# Completing a square for each off-diagonal term: 5 electrons in 4 orbitals of the radical CCC[NH] with its C2–C3 bond stretched to 2.20 Å

The radical C₃H₈N (SMILES CCC[NH], with its heavy atoms numbered from the left), with its C2–C3 bond stretched from 1.53 to 2.20 Å. We keep 5 electrons in 4 atom-centred combinations of ROHF/cc-pVDZ orbitals of the doublet, and freeze the other 28. They are 1 = sp(N), 2 = sp(C2→C3), 3 = sp(C3→C2), 4 = p(N). Only the Coulomb integrals (pp|qq) and the larger exchange integrals (pq|pq) are kept, and the mean field of the others is included in h. Off-diagonal elements of h that are smaller than 40 millihartree are dropped.

H = Σ h_pq E_pq + ½ Σ (pq|rs) (E_pq E_rs − δ_qr E_ps), where E_pq = a†_p↑ a_q↑ + a†_p↓ a_q↓. It is defined by these rounded integrals, in units of 5 millihartree, with h_pq = h_qp and (pq|rs) = (qp|rs) = (rs|pq). Any others are zero.
h11 = −469, h22 = −261, h33 = −335, h44 = −417, h13 = 21, h23 = −32
(11|11) = 155, (11|22) = 34, (11|33) = 56, (11|44) = 121, (22|22) = 130, (22|33) = 69, (22|44) = 38, (33|33) = 133, (33|44) = 63, (44|44) = 129
(14|14) = 15

Proved bounds are rounded outwards, the gaps between them come from the printed numbers, and a number after “at most” is rounded up. Means, estimates and other approximate numbers below are rounded one at a time, so a list of them can miss its exact total in the last digit, and one that shows as zero may just be small. The bounds and gains that are used to compare choices come from unrounded coefficients, so a proof with rounded ones can differ from them. Choices that are combined are tuned again together, so their gains do not simply add.

The aim is to bound the lowest energy E with three up and two down electrons from below, by using the Cauchy–Schwarz inequality to trade every term that moves electrons for terms that only count them.

## A trial state

H is small enough to diagonalize numerically, so we use the ground state and its energy to choose a short trial state, allowing up to nine configurations and 30 determinants in all. For an upper bound, mix these configurations, where |2↑↓↑⟩ means a†_1↑ a†_1↓ a†_2↑ a†_3↓ a†_4↑ acting on the vacuum, and so on:
φ1 = |2↑↓↑⟩ − |2↓↑↑⟩
φ2 = |202↑⟩
φ3 = |220↑⟩
φ4 = |↑↓2↑⟩ − |↓↑2↑⟩
φ5 = |↑2↓↑⟩ − |↓2↑↑⟩
The determinant |2↑↓↑⟩ has the energy −2·469 − 261 − 335 − 417 + 155 + 2·34 + 2·56 + 2·121 + 69 + 38 + 63 − 15 = −1219. By the Slater–Condon rules, the lower triangle of ⟨φi|H + 1219|φj⟩ is
φ1: 0
φ2: −64, 59
φ3: −64, 0, 66
φ4: −42, 0, 0, 193
φ5: 0, 0, 42, 64, 241
Take ψ = 50 φ1 + 31 φ2 + 31 φ3 + 9 φ4 − 6 φ5. Then ⟨ψ|H + 1219|ψ⟩ = −312702 and ⟨ψ|ψ⟩ = 7156, so E ≤ −1219 − 312702/7156 ≤ −1262.69.

## The terms to pay for

Write a1 = a_1↑ and b1 = a_1↓, x1 = a1†a1 and y1 = b1†b1 for their occupations, x1′ = 1 − x1, and so on. Let D be the part of H that is diagonal in these occupations. Measured from −1219, D has the values
|2↓↑↑⟩ 0, |2↑↓↑⟩ 0, |2↑↑↓⟩ 0, |↓↑↑2⟩ 37, |↑↓↑2⟩ 37, |↑↑↓2⟩ 37, |202↑⟩ 59, |220↑⟩ 66, |2↑20⟩ 68, |2↑02⟩ 68, |20↑2⟩ 88, |↑↓2↑⟩ 89, |22↑0⟩ 95, |↑022⟩ 99, |↑202⟩ 100, |↓↑2↑⟩ 104, |↑↑2↓⟩ 104, |↑2↓↑⟩ 113, |↓2↑↑⟩ 128, |↑2↑↓⟩ 128, |0↑22⟩ 182, |02↑2⟩ 203, |↑220⟩ 277, |022↑⟩ 351

The amplitude of a single hop can depend on the other occupations. Wherever the hop can act, we can rewrite it by using x + x′ = 1 and the fixed numbers of electrons: the x′ add up to 1 and the y add up to 2. We choose the form whose pieces will be cheapest, which usually means factors that are rarely 1 in ψ:
a3†a1: 21 becomes 21 y4′ + 21 y4
a3†a2: −32 becomes −32 y2′ − 32 y2
b3†b1: 21 becomes 21 y2′ + 21 y2
b3†b2: −32 becomes −32 x1′ − 32 x2′ − 32 x3′ − 32 x4′

The rest of H is then Σ t (X + X†), with these terms.

| term | X | t | 2t ⟨X⟩ in ψ |
| --- | --- | --- | --- |
| 1 | a1†b4†b1a4 | 15 | 0.00 |
| 2 | a4†b4†b1a1 | 15 | 0.00 |
| 3 | y4a3†a1 | 21 | 0.00 |
| 4 | y4′a3†a1 | 21 | −3.73 |
| 5 | y2a3†a2 | −32 | −14.35 |
| 6 | y2′a3†a2 | −32 | −13.86 |
| 7 | y2b3†b1 | 21 | −3.73 |
| 8 | y2′b3†b1 | 21 | 0.00 |
| 9 | x1′b3†b2 | −32 | −0.48 |
| 10 | x2′b3†b2 | −32 | −13.86 |
| 11 | x3′b3†b2 | −32 | −13.86 |
| 12 | x4′b3†b2 | −32 | 0.00 |

## Choosing how to factor each term

If X = ±A†B, and α and β are positive with αβ ≥ t², then
α A†A + β B†B + t (X + X†) = (αA ± tB)†(αA ± tB)/α + (β − t²/α) B†B ≥ 0.
So the term can be traded for −α A†A − β B†B, which is diagonal. In a state where these two have the means p and q, the best ratio is α/β = q/p, and the trade costs 2|t| √(pq). We want the factoring with the smallest pq, among those with at most two fermion operators in each factor. To estimate p and q, use ψ, adding 0.001 to the probability of every determinant, without normalizing again, so that none is free.

Term 1, a1†b4†b1a4:
(b4a1)†(b1a4): ⟨x1y4⟩ ≈ 0.009 and ⟨x4y1⟩ ≈ 0.993, which costs about 2.84
−(b1†a1)†(b4†a4): ⟨x1y1′⟩ ≈ 0.02535 and ⟨x4y4′⟩ ≈ 1.00900, which costs about 4.80
(a4†a1)†(b4†b1): ⟨x1x4′⟩ ≈ 0.006 and ⟨y1y4′⟩ ≈ 0.992, which costs about 2.31
(b1†b4)†(a1†a4): ⟨y1′y4⟩ ≈ 0.008 and ⟨x1′x4⟩ ≈ 0.022, which costs about 0.40
−(a4†b4)†(a1†b1): ⟨x4′y4⟩ ≈ 0.003 and ⟨x1′y1⟩ ≈ 0.019, which costs about 0.23
(a4†b1†)†(a1†b4†): ⟨x4′y1′⟩ ≈ 0.003 and ⟨x1′y4′⟩ ≈ 0.019, which costs about 0.23
Take −(a4†b4)†(a1†b1).

Term 5, y2a3†a2:
(b2a3)†(b2a2): ⟨x3y2⟩ ≈ 0.3747 and ⟨x2y2⟩ ≈ 0.1534, which costs about 15.34
−(a2†b2)†(a3†b2): ⟨x2′y2⟩ ≈ 0.3637 and ⟨x3′y2⟩ ≈ 0.1423, which costs about 14.56
(y2)†(a3†a2): ⟨y2⟩ ≈ 0.5170 and ⟨x2x3′⟩ ≈ 0.4947, which costs about 32.37
(a2†a3)†(y2): ⟨x2′x3⟩ ≈ 0.501 and ⟨y2⟩ ≈ 0.517, which costs about 32.57
Take −(a2†b2)†(a3†b2).

Term 6, y2′a3†a2:
(b2†a3)†(b2†a2): ⟨x3y2′⟩ ≈ 0.1546 and ⟨x2y2′⟩ ≈ 0.3697, which costs about 15.30
−(a2†b2†)†(a3†b2†): ⟨x2′y2′⟩ ≈ 0.1373 and ⟨x3′y2′⟩ ≈ 0.3524, which costs about 14.08
(y2′)†(a3†a2): ⟨y2′⟩ ≈ 0.5070 and ⟨x2x3′⟩ ≈ 0.4947, which costs about 32.05
(a2†a3)†(y2′): ⟨x2′x3⟩ ≈ 0.50097 and ⟨y2′⟩ ≈ 0.50697, which costs about 32.25
Take −(a2†b2†)†(a3†b2†).

Term 7, y2b3†b1:
−(b3b2)†(b2b1): ⟨y2y3⟩ ≈ 0.02035 and ⟨y1y2⟩ ≈ 0.49268, which costs about 4.21
−(b1†b2)†(b3†b2): ⟨y1′y2⟩ ≈ 0.02435 and ⟨y2y3′⟩ ≈ 0.49668, which costs about 4.62
(y2)†(b3†b1): ⟨y2⟩ ≈ 0.5170 and ⟨y1y3′⟩ ≈ 0.4967, which costs about 21.28
(b1†b3)†(y2): ⟨y1′y3⟩ ≈ 0.0243 and ⟨y2⟩ ≈ 0.5170, which costs about 4.71
Take −(b3b2)†(b2b1).

Term 9, x1′b3†b2:
(a1†b3)†(a1†b2): ⟨x1′y3⟩ ≈ 0.01432 and ⟨x1′y2⟩ ≈ 0.00803, which costs about 0.69
−(a1†b2†)†(a1†b3†): ⟨x1′y2′⟩ ≈ 0.01432 and ⟨x1′y3′⟩ ≈ 0.00803, which costs about 0.69
(x1′)†(b3†b2): ⟨x1′⟩ ≈ 0.0223 and ⟨y2y3′⟩ ≈ 0.4967, which costs about 6.74
(b2†b3)†(x1′): ⟨y2′y3⟩ ≈ 0.50297 and ⟨x1′⟩ ≈ 0.02235, which costs about 6.79
Take (a1†b3)†(a1†b2).

## Balancing the squares

Factor the other terms by the same rule. The bound will be the lowest value of what is left of D, so no determinant may be lowered too far. Each proof is tuned with a small margin for rounding and a slight preference for small α and β, which can lower its bound a little. With the ratios that suit ψ, |2↑↑↓⟩ would be left at about −74.1. Shifting the ratios numerically, to make the lowest value as high as possible, gives these.

| term | t | X | α A†A | β B†B | slack in ψ |
| --- | --- | --- | --- | --- | --- |
| 1 | 15 | −(a4†b4)†(a1†b1) | 15.8 x4′y4 | 14.25 x1′y1 | 0.23 |
| 2 | 15 | −(a1†b4)†(a4†b1) | 14.34 x1′y4 | 15.7 x4′y1 | 0.00 |
| 3 | 21 | −(a1†b4)†(a3†b4) | 39.8 x1′y4 | 11.09 x3′y4 | 0.00 |
| 4 | 21 | −(a1†b4†)†(a3†b4†) | 111 x1′y4′ | 3.98 x3′y4′ | 0.03 |
| 5 | −32 | −(a2†b2)†(a3†b2) | 18.1 x2′y2 | 56.6 x3′y2 | 0.07 |
| 6 | −32 | −(a2†b2†)†(a3†b2†) | 52.1 x2′y2′ | 19.66 x3′y2′ | 0.00 |
| 7 | 21 | −(b3b2)†(b2b1) | 98.1 y2y3 | 4.5 y1y2 | 0.07 |
| 8 | 21 | (b1†b2†)†(b2†b3†) | 30.3 y1′y2′ | 14.56 y2′y3′ | 0.00 |
| 9 | −32 | (a1†b3)†(a1†b2) | 23.76 x1′y3 | 43.1 x1′y2 | 0.00 |
| 10 | −32 | −(a2†b2†)†(a2†b3†) | 43.5 x2′y2′ | 23.55 x2′y3′ | 0.21 |
| 11 | −32 | −(a3†b2†)†(a3†b3†) | 21.93 x3′y2′ | 46.7 x3′y3′ | 0.07 |
| 12 | −32 | (a4†b3)†(a4†b2) | 32 x4′y3 | 32 x4′y2 | 0.00 |

What is left of D is
|2↓↑↑⟩ −46.15, |2↑↓↑⟩ −45.57, |2↑↑↓⟩ −46.06, |↓↑↑2⟩ −45.95, |↑↓↑2⟩ −4.65, |↑↑↓2⟩ −45.98, |202↑⟩ −36.6, |220↑⟩ −45.78, |2↑20⟩ 20.3, |2↑02⟩ −45.94, |20↑2⟩ −45.71, |↑↓2↑⟩ −27.2, |22↑0⟩ 42.8, |↑022⟩ −26.9, |↑202⟩ −14.39, |↓↑2↑⟩ −45.01, |↑↑2↓⟩ 25.9, |↑2↓↑⟩ −45.68, |↓2↑↑⟩ −44.85, |↑2↑↓⟩ 80.2, |0↑22⟩ 73.8, |02↑2⟩ 105.76, |↑220⟩ 114.9, |022↑⟩ 75.04
Its lowest value gives E ≥ −1219 − 46.15 = −1265.15. That is at most 2.46 below the upper bound. The slacks in the table account for 0.68, and determinants that are left above the lowest for 1.77. Rounding accounts for the remaining 0.01.

## Looking for better squares

No ratios can do much better with these squares, because they can't rule out a mixture of determinants with about these probabilities, in which the terms lower the energy by as much as the squares allow:
|2↓↑↑⟩ 0.140, |2↑↑↓⟩ 0.109, |↓↑↑2⟩ 0.119, |↑↑↓2⟩ 0.264, |220↑⟩ 0.036, |2↑02⟩ 0.162, |20↑2⟩ 0.160, |↓↑2↑⟩ 0.0010, |↑2↓↑⟩ 0.0081, |↓2↑↑⟩ 0.00056
These are rounded, and any under 0.000001 are left out, so they may not add up to exactly 1.

A new square can help only if it rules that mixture out.
- Another factoring can help only if its pq is smaller for the mixture.
- Putting 1 = a†a + aa† between A† and B, for any spin orbital, gives factors with one more fermion operator, which lower fewer determinants.
- A square of two products lets its term lower the energy, whatever its sign in ψ. If the term doesn't really lower the energy, add a third product that cancels the other two on ψ. Its cross terms change other terms' coefficients.

For each term, we scan all the other factorings, and all the ways to insert 1 just once in its present factoring, to find which cost least for the mixture. We also scan the terms' factors for a third product that cancels well. The candidates are the most promising few of each kind, judged by their costs and by the terms' signs in ψ.

With the best unrounded ratios, the squares so far give about −1264.93. Here are the candidates that the scan picks, with costs from the unrounded probabilities, and each with the rise from that when all the ratios are balanced again (computed, not proved).
1. Insert x3 + x3′ in term 8, for (b1†b2†a3)†(b2†b3†a3) + (a3†b1†b2†)†(a3†b2†b3†). Its cost for the mixture goes from 16.00 to 8.69. Rise: 1.31.
2. Factor some of term 10 as (a2†b3)†(a2†b2). Its cost for the mixture goes from 14.01 to 0.00. Rise: 1.18.
3. Insert y3 + y3′ in term 10, for (a2†b2†b3)†(y3′a2†). Its cost for the mixture goes from 14.01 to 0.00. Rise: 1.18.
4. Factor some of term 11 as (a3†b3)†(a3†b2). Its cost for the mixture goes from 18.63 to 7.04. Rise: 0.75.
5. Insert y2 + y2′ in term 11, for (y2′a3†)†(a3†b3†b2). Its cost for the mixture goes from 18.63 to 7.98. Rise: 0.92.
We add them in turn, largest rise first, and keep up to four that each gain more than 0.03 plus 6% of the gap to the upper bound, both alone and on top of those already kept. If together they close less than 15% of that gap, we keep none.
Take candidates 1, 2 and 5, for a bound of about −1263.02. The other large rises overlap with these.

What can't be ruled out now is a mixture of determinants with about these probabilities, in which the terms lower the energy by as much as the squares allow:
|2↓↑↑⟩ 0.366, |2↑↓↑⟩ 0.331, |2↑↑↓⟩ 0.0045, |↓↑↑2⟩ 0.00045, |↑↑↓2⟩ 0.00017, |202↑⟩ 0.133, |220↑⟩ 0.127, |2↑02⟩ 0.000044, |↑022⟩ 0.0014, |↓↑2↑⟩ 0.010, |↑2↓↑⟩ 0.021, |↓2↑↑⟩ 0.0055
These are rounded, and any under 0.000001 are left out, so they may not add up to exactly 1.

With the best unrounded ratios, the squares so far give about −1263.02. Here are the candidates that the scan picks, with costs from the unrounded probabilities, and each with the rise from that when all the ratios are balanced again (computed, not proved).
1. Factor some of term 1 as (a4†b1†)†(a1†b4†). Its cost for the mixture goes from 0.26 to 0.00. Rise: 0.09.
2. Insert y1 + y1′ in term 1, for −(a4†b1†b4)†(y1a1†). Its cost for the mixture goes from 0.26 to 0.00. Rise: 0.09.
3. Factor some of term 2 as (a1†b1†)†(a4†b4†). Its cost for the mixture goes from 0.04 to 0.00. Rise: 0.02.
4. Insert y1 + y1′ in term 5, for −(a2†b2b1)†(a3†b2b1) − (a2†b1†b2)†(a3†b1†b2). Its cost for the mixture goes from 14.90 to 13.81. Rise: 0.12.
5. Insert x3 + x3′ in term 7, for −(b3b2a3)†(b2b1a3) − (a3†b3b2)†(a3†b2b1). Its cost for the mixture goes from 4.28 to 2.16. Rise: 0.12.
Take candidates 1 and 5, for a bound of about −1262.82. The other large rises overlap with these.

We allow only two rounds, so we stop here.

## The improved proof

| term | t | X | α A†A | β B†B | slack in ψ |
| --- | --- | --- | --- | --- | --- |
| 1 | 1.1 | −(a4†b4)†(a1†b1) | 6.7 x4′y4 | 0.19 x1′y1 | 0.00 |
| 1 | 13.9 | (a4†b1†)†(a1†b4†) | 84.8 x4′y1′ | 2.28 x1′y4′ | 0.04 |
| 2 | 15 | −(a1†b4)†(a4†b1) | 15 x1′y4 | 15 x4′y1 | 0.00 |
| 3 | 21 | −(a1†b4)†(a3†b4) | 21.7 x1′y4 | 20.33 x3′y4 | 0.00 |
| 4 | 21 | −(a1†b4†)†(a3†b4†) | 121 x1′y4′ | 3.65 x3′y4′ | 0.03 |
| 5 | −32 | −(a2†b2)†(a3†b2) | 20.24 x2′y2 | 50.6 x3′y2 | 0.00 |
| 6 | −32 | −(a2†b2†)†(a3†b2†) | 50.6 x2′y2′ | 20.24 x3′y2′ | 0.00 |
| 7 | 21 | −(b3b2a3)†(b2b1a3) | 110 x3y2y3 | 4.01 x3y1y2 | 0.03 |
| 7 | 21 | −(a3†b3b2)†(a3†b2b1) | 102 x3′y2y3 | 4.33 x3′y1y2 | 0.00 |
| 8 | 21 | (b1†b2†a3)†(b2†b3†a3) | 39.8 x3y1′y2′ | 11.09 x3y2′y3′ | 0.00 |
| 8 | 21 | (a3†b1†b2†)†(a3†b2†b3†) | 20.33 x3′y1′y2′ | 21.7 x3′y2′y3′ | 0.00 |
| 9 | −32 | (a1†b3)†(a1†b2) | 23.6 x1′y3 | 43.4 x1′y2 | 0.00 |
| 10 | −31.2 | −(a2†b2†)†(a2†b3†) | 50.7 x2′y2′ | 19.2 x2′y3′ | 0.00 |
| 10 | −0.8 | (a2†b3)†(a2†b2) | 1.3 x2′y3 | 0.5 x2′y2 | 0.02 |
| 11 | −32 | (y2′a3†)†(a3†b3†b2) | 20.04 x3′y2′ | 51.1 x3′y2y3′ | 0.00 |
| 12 | −32 | (a4†b3)†(a4†b2) | 16.16 x4′y3 | 63.4 x4′y2 | 0.00 |

What is left of D is
|2↓↑↑⟩ −43.95, |2↑↓↑⟩ −43.93, |2↑↑↓⟩ −32.79, |↓↑↑2⟩ −10.98, |↑↓↑2⟩ −2.94, |↑↑↓2⟩ −43.94, |202↑⟩ −43.6, |220↑⟩ −43.68, |2↑20⟩ 36.84, |2↑02⟩ −14.31, |20↑2⟩ −43.59, |↑↓2↑⟩ −43.04, |22↑0⟩ 12.59, |↑022⟩ −43.4, |↑202⟩ −22.03, |↓↑2↑⟩ −43.07, |↑↑2↓⟩ −43.46, |↑2↓↑⟩ −43.25, |↓2↑↑⟩ −42.88, |↑2↑↓⟩ −26.9, |0↑22⟩ 81.9, |02↑2⟩ 122.9, |↑220⟩ 2.64, |022↑⟩ 50.72
Its lowest value gives E ≥ −1219 − 43.95 = −1262.95. That is at most 0.26 below the upper bound. The slacks in the table account for 0.12, and determinants that are left above the lowest for 0.12. Rounding accounts for the remaining 0.02.

## Result

So −1262.95 ≤ E ≤ −1262.69 is proved for this Hamiltonian. The window is 0.26 wide (about 1.3 millihartree), against the 43.69 by which the upper bound lies below the lowest determinant. Diagonalizing in floating point gives E ≈ −1262.77, which isn't part of the proof.

# The same method for 5 electrons in 4 orbitals of the radical CCC[NH] with its C2–C3 bond stretched to 3.25 Å

The radical C₃H₈N (SMILES CCC[NH], with its heavy atoms numbered from the left), with its C2–C3 bond stretched from 1.53 to 3.25 Å. We keep 5 electrons in 4 atom-centred combinations of ROHF/cc-pVDZ orbitals of the doublet, and freeze the other 28. They are 1 = sp(N), 2 = sp(C2→C3), 3 = sp(C3→C2), 4 = p(N). Only the Coulomb integrals (pp|qq) and the larger exchange integrals (pq|pq) are kept, and the mean field of the others is included in h. Off-diagonal elements of h that are smaller than 40 millihartree are dropped.

H = Σ h_pq E_pq + ½ Σ (pq|rs) (E_pq E_rs − δ_qr E_ps), where E_pq = a†_p↑ a_q↑ + a†_p↓ a_q↓. It is defined by these rounded integrals, in units of 5 millihartree, with h_pq = h_qp and (pq|rs) = (qp|rs) = (rs|pq). Any others are zero.
h11 = −465, h22 = −208, h33 = −303, h44 = −409, h13 = 23, h23 = −12
(11|11) = 156, (11|22) = 27, (11|33) = 55, (11|44) = 122, (22|22) = 112, (22|33) = 45, (22|44) = 30, (33|33) = 115, (33|44) = 62, (44|44) = 129
(14|14) = 15

The aim is to bound the lowest energy E with three up and two down electrons from below, by using the Cauchy–Schwarz inequality to trade every term that moves electrons for terms that only count them.

## A trial state

H is small enough to diagonalize numerically, so we use the ground state and its energy to choose a short trial state, allowing up to nine configurations and 30 determinants in all. For an upper bound, mix these configurations, where |2↑↓↑⟩ means a†_1↑ a†_1↓ a†_2↑ a†_3↓ a†_4↑ acting on the vacuum, and so on:
φ1 = |2↑↓↑⟩ − |2↓↑↑⟩
φ2 = |↑↓2↑⟩ − |↓↑2↑⟩
φ3 = |202↑⟩
φ4 = |220↑⟩
φ5 = |↑2↓↑⟩ − |↓2↑↑⟩
φ6 = |022↑⟩
The determinant |2↑↓↑⟩ has the energy −2·465 − 208 − 303 − 409 + 156 + 2·27 + 2·55 + 2·122 + 45 + 30 + 62 − 15 = −1164. By the Slater–Condon rules, the lower triangle of ⟨φi|H + 1164|φj⟩ is
φ1: 0
φ2: −46, 173
φ3: −24, 0, 63
φ4: −24, 0, 0, 74
φ5: 0, 24, 0, 46, 237
φ6: 0, 0, 0, 0, 46, 324
Take ψ = 50 φ1 + 12 φ2 + 16 φ3 + 16 φ4 − 4 φ5 + φ6. Then ⟨ψ|H + 1164|ψ⟩ = −76460 and ⟨ψ|ψ⟩ = 5833, so E ≤ −1164 − 76460/5833 ≤ −1177.10.

## The terms to pay for

Measured from −1164, D has the values
|2↓↑↑⟩ 0, |2↑↓↑⟩ 0, |2↑↑↓⟩ 0, |↓↑↑2⟩ 39, |↑↓↑2⟩ 39, |↑↑↓2⟩ 39, |2↑20⟩ 55, |202↑⟩ 63, |2↑02⟩ 65, |220↑⟩ 74, |↑↓2↑⟩ 79, |20↑2⟩ 90, |22↑0⟩ 91, |↓↑2↑⟩ 94, |↑↑2↓⟩ 94, |↑022⟩ 106, |↑202⟩ 109, |↑2↓↑⟩ 111, |↓2↑↑⟩ 126, |↑2↑↓⟩ 126, |0↑22⟩ 174, |02↑2⟩ 202, |↑220⟩ 248, |022↑⟩ 324

The amplitude of a single hop can depend on the other occupations. Wherever the hop can act, we can rewrite it by using x + x′ = 1 and the fixed numbers of electrons: the x′ add up to 1 and the y add up to 2. We choose the form whose pieces will be cheapest, which usually means factors that are rarely 1 in ψ:
a3†a1: 23 becomes 23 y4′ + 23 y4
a3†a2: −12 becomes −12 y2′ − 12 y2
b3†b1: 23 becomes 23 y2′ + 23 y2
b3†b2: −12 becomes −12 x1′ − 12 x2′ − 12 x3′ − 12 x4′

The rest of H is then Σ t (X + X†), with these terms.

| term | X | t | 2t ⟨X⟩ in ψ |
| --- | --- | --- | --- |
| 1 | a1†b4†b1a4 | 15 | 0.00 |
| 2 | a4†b4†b1a1 | 15 | 0.00 |
| 3 | y4a3†a1 | 23 | 0.00 |
| 4 | y4′a3†a1 | 23 | −5.27 |
| 5 | y2a3†a2 | −12 | −3.49 |
| 6 | y2′a3†a2 | −12 | −3.29 |
| 7 | y2b3†b1 | 23 | −5.27 |
| 8 | y2′b3†b1 | 23 | 0.00 |
| 9 | x1′b3†b2 | −12 | −0.20 |
| 10 | x2′b3†b2 | −12 | −3.29 |
| 11 | x3′b3†b2 | −12 | −3.29 |
| 12 | x4′b3†b2 | −12 | 0.00 |

## Choosing how to factor each term

Term 1, a1†b4†b1a4:
(b4a1)†(b1a4): ⟨x1y4⟩ ≈ 0.009 and ⟨x4y1⟩ ≈ 0.981, which costs about 2.82
−(b1†a1)†(b4†a4): ⟨x1y1′⟩ ≈ 0.0364 and ⟨x4y4′⟩ ≈ 1.0090, which costs about 5.75
(a4†a1)†(b4†b1): ⟨x1x4′⟩ ≈ 0.006 and ⟨y1y4′⟩ ≈ 0.980, which costs about 2.30
(b1†b4)†(a1†a4): ⟨y1′y4⟩ ≈ 0.008 and ⟨x1′x4⟩ ≈ 0.034, which costs about 0.49
−(a4†b4)†(a1†b1): ⟨x4′y4⟩ ≈ 0.0030 and ⟨x1′y1⟩ ≈ 0.0304, which costs about 0.29
(a4†b1†)†(a1†b4†): ⟨x4′y1′⟩ ≈ 0.003 and ⟨x1′y4′⟩ ≈ 0.031, which costs about 0.29
Take −(a4†b4)†(a1†b1).

Term 4, y4′a3†a1:
(b4†a3)†(b4†a1): ⟨x3y4′⟩ ≈ 0.534 and ⟨x1y4′⟩ ≈ 0.981, which costs about 33.29
−(a1†b4†)†(a3†b4†): ⟨x1′y4′⟩ ≈ 0.0306 and ⟨x3′y4′⟩ ≈ 0.4782, which costs about 5.56
(y4′)†(a3†a1): ⟨y4′⟩ ≈ 1.0120 and ⟨x1x3′⟩ ≈ 0.4812, which costs about 32.10
(a1†a3)†(y4′): ⟨x1′x3⟩ ≈ 0.0336 and ⟨y4′⟩ ≈ 1.0120, which costs about 8.48
Take −(a1†b4†)†(a3†b4†).

Term 5, y2a3†a2:
(b2a3)†(b2a2): ⟨x3y2⟩ ≈ 0.4652 and ⟨x2y2⟩ ≈ 0.0585, which costs about 3.96
−(a2†b2)†(a3†b2): ⟨x2′y2⟩ ≈ 0.4563 and ⟨x3′y2⟩ ≈ 0.0496, which costs about 3.61
(y2)†(a3†a2): ⟨y2⟩ ≈ 0.515 and ⟨x2x3′⟩ ≈ 0.481, which costs about 11.95
(a2†a3)†(y2): ⟨x2′x3⟩ ≈ 0.503 and ⟨y2⟩ ≈ 0.515, which costs about 12.22
Take −(a2†b2)†(a3†b2).

Term 7, y2b3†b1:
−(b3b2)†(b2b1): ⟨y2y3⟩ ≈ 0.0316 and ⟨y1y2⟩ ≈ 0.4792, which costs about 5.66
−(b1†b2)†(b3†b2): ⟨y1′y2⟩ ≈ 0.0356 and ⟨y2y3′⟩ ≈ 0.4832, which costs about 6.03
(y2)†(b3†b1): ⟨y2⟩ ≈ 0.515 and ⟨y1y3′⟩ ≈ 0.483, which costs about 22.94
(b1†b3)†(y2): ⟨y1′y3⟩ ≈ 0.0356 and ⟨y2⟩ ≈ 0.5148, which costs about 6.23
Take −(b3b2)†(b2b1).

Term 8, y2′b3†b1:
(b2†b3)†(b2†b1): ⟨y2′y3⟩ ≈ 0.5052 and ⟨y1y2′⟩ ≈ 0.5052, which costs about 23.24
(b1†b2†)†(b2†b3†): ⟨y1′y2′⟩ ≈ 0.004 and ⟨y2′y3′⟩ ≈ 0.004, which costs about 0.18
(y2′)†(b3†b1): ⟨y2′⟩ ≈ 0.5092 and ⟨y1y3′⟩ ≈ 0.4832, which costs about 22.82
(b1†b3)†(y2′): ⟨y1′y3⟩ ≈ 0.0356 and ⟨y2′⟩ ≈ 0.5092, which costs about 6.19
Take (b1†b2†)†(b2†b3†).

## Balancing the squares

Factor the other terms by the same rule. With the ratios that suit ψ, |2↑↑↓⟩ would be left at about −85.8. Shifting the ratios numerically, to make the lowest value as high as possible, gives these.

| term | t | X | α A†A | β B†B | slack in ψ |
| --- | --- | --- | --- | --- | --- |
| 1 | 15 | −(a4†b4)†(a1†b1) | 15.4 x4′y4 | 14.62 x1′y1 | 0.40 |
| 2 | 15 | −(a1†b4)†(a4†b1) | 14.62 x1′y4 | 15.4 x4′y1 | 0.00 |
| 3 | 23 | −(a1†b4)†(a3†b4) | 16.59 x1′y4 | 31.9 x3′y4 | 0.00 |
| 4 | 23 | −(a1†b4†)†(a3†b4†) | 23 x1′y4′ | 23 x3′y4′ | 6.30 |
| 5 | −12 | −(a2†b2)†(a3†b2) | 8.48 x2′y2 | 17 x3′y2 | 1.15 |
| 6 | −12 | −(a2†b2†)†(a3†b2†) | 94 x2′y2′ | 1.54 x3′y2′ | 1.49 |
| 7 | 23 | −(b3b2)†(b2b1) | 32.7 y2y3 | 16.18 y1y2 | 3.32 |
| 8 | 23 | (b1†b2†)†(b2†b3†) | 45.5 y1′y2′ | 11.63 y2′y3′ | 0.00 |
| 9 | −12 | −(a1†b2†)†(a1†b3†) | 12 x1′y2′ | 12 x1′y3′ | 0.13 |
| 10 | −12 | −(a2†b2†)†(a2†b3†) | 8.05 x2′y2′ | 17.9 x2′y3′ | 4.73 |
| 11 | −12 | −(a3†b2†)†(a3†b3†) | 2.42 x3′y2′ | 59.7 x3′y3′ | 0.37 |
| 12 | −12 | (a4†b3)†(a4†b2) | 12 x4′y3 | 12 x4′y2 | 0.00 |

What is left of D is
|2↓↑↑⟩ −42.56, |2↑↓↑⟩ −26.96, |2↑↑↓⟩ −42.43, |↓↑↑2⟩ −42.46, |↑↓↑2⟩ 12.62, |↑↑↓2⟩ −42.36, |2↑20⟩ 27.6, |202↑⟩ −39.05, |2↑02⟩ −42.19, |220↑⟩ −41.88, |↑↓2↑⟩ 37.82, |20↑2⟩ −41.58, |22↑0⟩ 47.42, |↓↑2↑⟩ 44.38, |↑↑2↓⟩ 21.1, |↑022⟩ −41.55, |↑202⟩ 0.4, |↑2↓↑⟩ 38.3, |↓2↑↑⟩ 60.2, |↑2↑↓⟩ 98.6, |0↑22⟩ 85.29, |02↑2⟩ 158.79, |↑220⟩ 191.3, |022↑⟩ 268.3
Its lowest value gives E ≥ −1164 − 42.56 = −1206.56. That is at most 29.46 below the upper bound. The slacks in the table account for 17.89, and determinants that are left above the lowest for 11.56. Rounding accounts for the remaining 0.01.

## Looking for better squares

No ratios can do much better with these squares, because they can't rule out a mixture of determinants with about these probabilities, in which the terms lower the energy by as much as the squares allow:
|2↑↑↓⟩ 0.383, |↓↑↑2⟩ 0.404, |↑↑↓2⟩ 0.201, |2↑02⟩ 0.0084, |20↑2⟩ 0.0015, |↑022⟩ 0.0019
These are rounded, and any under 0.000001 are left out, so they may not add up to exactly 1.

With the best unrounded ratios, the squares so far give about −1206.41. Here are the candidates that the scan picks, with costs from the unrounded probabilities, and each with the rise from that when all the ratios are balanced again (computed, not proved).
1. Factor some of term 1 as (a4†b1†)†(a1†b4†). Its cost for the mixture goes from 11.80 to 0.00. Rise: 11.25.
2. Insert y1 + y1′ in term 1, for −(a4†b1†b4)†(y1a1†). Its cost for the mixture goes from 11.80 to 0.00. Rise: 10.16.
3. Factor some of term 2 as (a1†b1†)†(a4†b4†). Its cost for the mixture goes from 11.80 to 0.00. Rise: 11.25.
4. Insert y1 + y1′ in term 2, for −(a1†b1†b4)†(y1a4†). Its cost for the mixture goes from 11.80 to 0.00. Rise: 10.72.
5. Insert x3 + x3′ in term 8, for (b1†b2†a3)†(b2†b3†a3) + (a3†b1†b2†)†(a3†b2†b3†). Its cost for the mixture goes from 18.51 to 3.65. Rise: 8.43.
Take candidates 1, 3 and 5, for a bound of about −1180.09. The other large rises overlap with these.

What can't be ruled out now is a mixture of determinants with about these probabilities, in which the terms lower the energy by as much as the squares allow:
|2↓↑↑⟩ 0.178, |2↑↓↑⟩ 0.144, |↓↑↑2⟩ 0.313, |↑↑↓2⟩ 0.161, |2↑02⟩ 0.134, |↓↑2↑⟩ 0.0096, |↑↑2↓⟩ 0.00092, |↑022⟩ 0.044, |↑2↓↑⟩ 0.015, |↑2↑↓⟩ 0.000015
These are rounded, and any under 0.000001 are left out, so they may not add up to exactly 1.

With the best unrounded ratios, the squares so far give about −1180.09. Here are the candidates that the scan picks, with costs from the unrounded probabilities, and each with the rise from that when all the ratios are balanced again (computed, not proved).
1. Insert y1 + y1′ in term 3, for −(a1†b4b1)†(a3†b4b1) − (a1†b1†b4)†(a3†b1†b4). Its cost for the mixture goes from 13.99 to 9.42. Rise: 1.68.
2. Factor some of term 9 as (a1†b3)†(a1†b2). Its cost for the mixture goes from 7.63 to 0.00. Rise: 2.55.
3. Insert y2 + y2′ in term 9, for (y2′a1†)†(a1†b3†b2). Its cost for the mixture goes from 7.63 to 0.00. Rise: 2.51.
4. Factor some of term 11 as (a3†b3)†(a3†b2). Its cost for the mixture goes from 5.82 to 1.65. Rise: 0.87.
5. Insert y2 + y2′ in term 11, for (y2′a3†)†(a3†b3†b2). Its cost for the mixture goes from 5.82 to 0.00. Rise: 2.34.
Take candidate 2, for a bound of about −1177.54.

We allow only two rounds, so we stop here.

## The improved proof

| term | t | X | α A†A | β B†B | slack in ψ |
| --- | --- | --- | --- | --- | --- |
| 1 | 15 | (a4†b1†)†(a1†b4†) | 61.9 x4′y1′ | 3.64 x1′y4′ | 0.10 |
| 2 | 15 | (a1†b1†)†(a4†b4†) | 15 x1′y1′ | 15 x4′y4′ | 0.00 |
| 3 | 23 | −(a1†b4)†(a3†b4) | 39.7 x1′y4 | 13.33 x3′y4 | 0.00 |
| 4 | 23 | −(a1†b4†)†(a3†b4†) | 98.9 x1′y4′ | 5.35 x3′y4′ | 0.00 |
| 5 | −12 | −(a2†b2)†(a3†b2) | 4.03 x2′y2 | 35.8 x3′y2 | 0.01 |
| 6 | −12 | −(a2†b2†)†(a3†b2†) | 31.2 x2′y2′ | 4.62 x3′y2′ | 0.06 |
| 7 | 23 | −(b3b2)†(b2b1) | 83 y2y3 | 6.38 y1y2 | 0.05 |
| 8 | 23 | (b1†b2†a3)†(b2†b3†a3) | 41.6 x3y1′y2′ | 12.72 x3y2′y3′ | 0.00 |
| 8 | 23 | (a3†b1†b2†)†(a3†b2†b3†) | 30.9 x3′y1′y2′ | 17.12 x3′y2′y3′ | 0.00 |
| 9 | −12 | (a1†b3)†(a1†b2) | 4.77 x1′y3 | 30.2 x1′y2 | 0.01 |
| 10 | −12 | −(a2†b2†)†(a2†b3†) | 45.1 x2′y2′ | 3.2 x2′y3′ | 0.06 |
| 11 | −12 | −(a3†b2†)†(a3†b3†) | 3.63 x3′y2′ | 39.7 x3′y3′ | 0.01 |
| 12 | −12 | (a4†b3)†(a4†b2) | 3.68 x4′y3 | 39.2 x4′y2 | 0.00 |

What is left of D is
|2↓↑↑⟩ −13.61, |2↑↓↑⟩ −13.6, |2↑↑↓⟩ −12.72, |↓↑↑2⟩ −13.42, |↑↓↑2⟩ 31.77, |↑↑↓2⟩ −13.48, |2↑20⟩ 36.32, |202↑⟩ −13.3, |2↑02⟩ −13.4, |220↑⟩ −13.23, |↑↓2↑⟩ −8.03, |20↑2⟩ −2.22, |22↑0⟩ 30.42, |↓↑2↑⟩ −13.31, |↑↑2↓⟩ −13.18, |↑022⟩ −11.9, |↑202⟩ 20.17, |↑2↓↑⟩ −13.15, |↓2↑↑⟩ −13.12, |↑2↑↓⟩ 24.9, |0↑22⟩ 72.93, |02↑2⟩ 117.1, |↑220⟩ 45.22, |022↑⟩ 88.49
Its lowest value gives E ≥ −1164 − 13.61 = −1177.61. That is at most 0.51 below the upper bound. The slacks in the table account for 0.30, and determinants that are left above the lowest for 0.20. Rounding accounts for the remaining 0.01.

## Result

So −1177.61 ≤ E ≤ −1177.10 is proved for this Hamiltonian. The window is 0.51 wide (about 2.6 millihartree), against the 13.1 by which the upper bound lies below the lowest determinant. Diagonalizing in floating point gives E ≈ −1177.25, which isn't part of the proof.